Counting the levels of a power-law potential

In the continuum in three dimensions, H = −∇² + V(r) (ħ = 1, mass ½), with V(r) = √r. For E = 4, 3.6 and 3, limit the number N(ℓ) of levels below E with angular momentum ℓ, and the total Σ(2ℓ + 1)N(ℓ).

Limits and their constants are rounded outwards to the digits shown (lower ones down, upper ones up), before being turned into whole counts. The tables' limits and the percentages come from the printed numbers.

In t = ln r, N(ℓ) counts the levels of −d²/dt² − q below −λ², where λ = ℓ + ½ and q = r²(E − V). At E = 4, q = 4r² − r^(5/2), which peaks at r ≈ 10 and vanishes at 16.0. As q ≤ 83.89 ≤ 9.5², only ℓ ≤ 8 can count (Hardy). Each nodal interval needs its own share of ∫q₊^p dt, where q₊ = max(q, 0) (Bargmann for p = 1, otherwise Glaser–Martin–Grosse–Thirring):
∫q₊ dt ≈ 102.40, times 1/2, gives N ≤ 51.21/λ
∫q₊² dt ≈ 5825.4, times 3/16, gives N ≤ 1093/λ³
∫q₊⁴ dt ≈ 2.8367×10⁷, times 945/8192, gives N ≤ 3273000/λ⁷
∫√q₊ dt ≈ 17.067, times 2/π, gives N ≤ 10.87, as V is monotonic (Calogero–Cohn)
Solvable wells in t, with y ∝ r^b, give both limits. Morse's c + A(2y − y²) has ⌈(√A − √(λ² − c))/|b| − ½⌉ levels. Pöschl and Teller's c + Ay/(1 + y)² has ⌈(√(A + b²/4) − 2√(λ² − c))/b − ½⌉ levels. A negative count means none. Interval arithmetic proves:
(a) Aimed at ℓ = 0, y = (r/10)^(3/2) allows q ≥ −4.03 + 81(2y − y²), so N ≥ ⌈5.500 − 2√(λ² + 4.03)/3⌉.
(b) Aimed at ℓ = 6, y = (r/9.3)⁴ allows q ≤ 25.11 + 268y/(1 + y)², so N ≤ ⌈3.624 − √(λ² − 25.11)/2⌉ for λ² > 25.11.
(c) Aimed at ℓ = 0, y = (r/10)^(5/4) allows q ≤ 85(2y − y²), so N ≤ ⌈6.876 − 4λ/5⌉.
The table has the three integral limits that depend on λ, which are to be rounded down, and the lettered ones, which are to be rounded up. Then come the range that all the limits prove, Calogero and Cohn's included, and the true N from a validated node count.
ℓ | p=1 | p=2 | p=4 | (a) | (b) | (c) | proved | N
0 | 102.5 | 8750 | 419000000 | 4.12 | none | 6.48 | 5–7 | 5
1 | 34.2 | 324 | 192000 | 3.82 | none | 5.68 | 4–6 | 5
2 | 20.5 | 69.96 | 5370 | 3.36 | none | 4.88 | 4–5 | 4
3 | 14.7 | 25.5 | 509 | 2.81 | none | 4.08 | 3–5 | 3
4 | 11.4 | 11.995 | 87.6 | 2.21 | none | 3.28 | 3–4 | 3
5 | 9.32 | 6.57 | 21.5 | 1.59 | 2.50 | 2.48 | 2–3 | 2
6 | 7.88 | 3.98 | 6.68 | 0.96 | 1.56 | 1.68 | 1–2 | 2
7 | 6.83 | 2.60 | 2.46 | 0.32 | 0.84 | 0.88 | 1 | 1
8 | 6.03 | 1.78 | 1.03 | −0.33 | 0.20 | 0.08 | 0–1 | 0
The total, 151, is bracketed by 5 + 12 + 20 + 21 + 27 + 22 + 13 + 15 = 135 and 7 + 18 + 25 + 35 + 36 + 33 + 26 + 15 + 17 = 212. For ℓ ≤ 8, Bargmann alone allows 883, and all the integrals 402. Numerically, as λ rises from ½, N drops at λ ≈ 1.725, 3.457, 5.129, 6.763 and 8.367. These have Σλ ≈ 25.441 and Σλ³ ≈ 1076.4, which are 50% and 98% of their Lieb–Thirring limits, 51.21 and 1093.

At E = 3.6, q = 3.6r² − r^(5/2), which peaks at r ≈ 8.3 and vanishes at 13.0. As q ≤ 49.54 ≤ 7.5², only ℓ ≤ 6 can count. The integrals are about 60.466, 2031.2, 3448800 and 13.115, so N ≤ 30.24/λ, 380.9/λ³, 397900/λ⁷ and 8.35.
(a) Aimed at ℓ = 4, y = (r/8.3)^(3/2) allows q ≥ −6.47 + 56(2y − y²), so N ≥ ⌈4.488 − 2√(λ² + 6.47)/3⌉.
(b) Aimed at ℓ = 0, y = (r/7.9)^(3/2) allows q ≥ −1.76 + 44(2y − y²), so N ≥ ⌈3.922 − 2√(λ² + 1.76)/3⌉.
(c) Aimed at ℓ = 4, y = (r/7.5)⁴ allows q ≤ 14.67 + 160y/(1 + y)², so N ≤ ⌈2.702 − √(λ² − 14.67)/2⌉ for λ² > 14.67.
(d) Aimed at ℓ = 0, y = (r/8.3)^(5/4) allows q ≤ 50(2y − y²), so N ≤ ⌈5.157 − 4λ/5⌉.
ℓ | p=1 | p=2 | p=4 | (a) | (b) | (c) | (d) | proved | N
0 | 60.5 | 3050 | 51000000 | 2.75 | 2.97 | none | 4.76 | 3–5 | 4
1 | 20.2 | 113 | 23300 | 2.51 | 2.58 | none | 3.96 | 3–4 | 3
2 | 12.1 | 24.4 | 652 | 2.11 | 2.03 | none | 3.16 | 3–4 | 3
3 | 8.64 | 8.89 | 61.9 | 1.60 | 1.42 | none | 2.36 | 2–3 | 2
4 | 6.72 | 4.18 | 10.7 | 1.04 | 0.79 | 1.53 | 1.56 | 2 | 2
5 | 5.50 | 2.29 | 2.62 | 0.44 | 0.15 | 0.73 | 0.76 | 1 | 1
6 | 4.66 | 1.39 | 0.82 | −0.17 | −0.51 | 0.08 | −0.04 | 0 | 0
The total, 71, is bracketed by 3 + 9 + 15 + 14 + 18 + 11 = 70 and 5 + 12 + 20 + 21 + 18 + 11 = 87.

At E = 3, q = 3r² − r^(5/2), which peaks at r ≈ 5.8 and vanishes at 9.00. As q ≤ 19.91 ≤ 4.5², only ℓ ≤ 3 can count. The integrals are about 24.300001, 328.05, 89958 and 8.3138, so N ≤ 12.16/λ, 61.51/λ³, 10380/λ⁷ and 5.30.
(a) Aimed at ℓ = 2, y = (r/5.8)^(3/2) allows q ≥ −3.21 + 23(2y − y²), so N ≥ ⌈2.697 − 2√(λ² + 3.21)/3⌉.
(b) Aimed at ℓ = 0, y = (r/5.5)^(3/2) allows q ≥ −0.77 + 18(2y − y²), so N ≥ ⌈2.328 − 2√(λ² + 0.77)/3⌉.
(c) Aimed at ℓ = 0, y = (r/5.8)^(5/4) allows q ≤ 20(2y − y²), so N ≤ ⌈3.078 − 4λ/5⌉.
ℓ | p=1 | p=2 | p=4 | (a) | (b) | (c) | proved | N
0 | 24.4 | 493 | 1330000 | 1.45 | 1.65 | 2.68 | 2–3 | 2
1 | 8.11 | 18.3 | 608 | 1.13 | 1.16 | 1.88 | 2 | 2
2 | 4.87 | 3.94 | 17.1 | 0.64 | 0.56 | 1.08 | 1–2 | 1
3 | 3.48 | 1.44 | 1.62 | 0.07 | −0.08 | 0.28 | 1 | 1
The total, 20, is bracketed by 2 + 6 + 5 + 7 = 20 and 3 + 6 + 10 + 7 = 26.

Where the rounded working above lands on a short decimal, the bound is taken one unit further out, to allow for the digits not shown.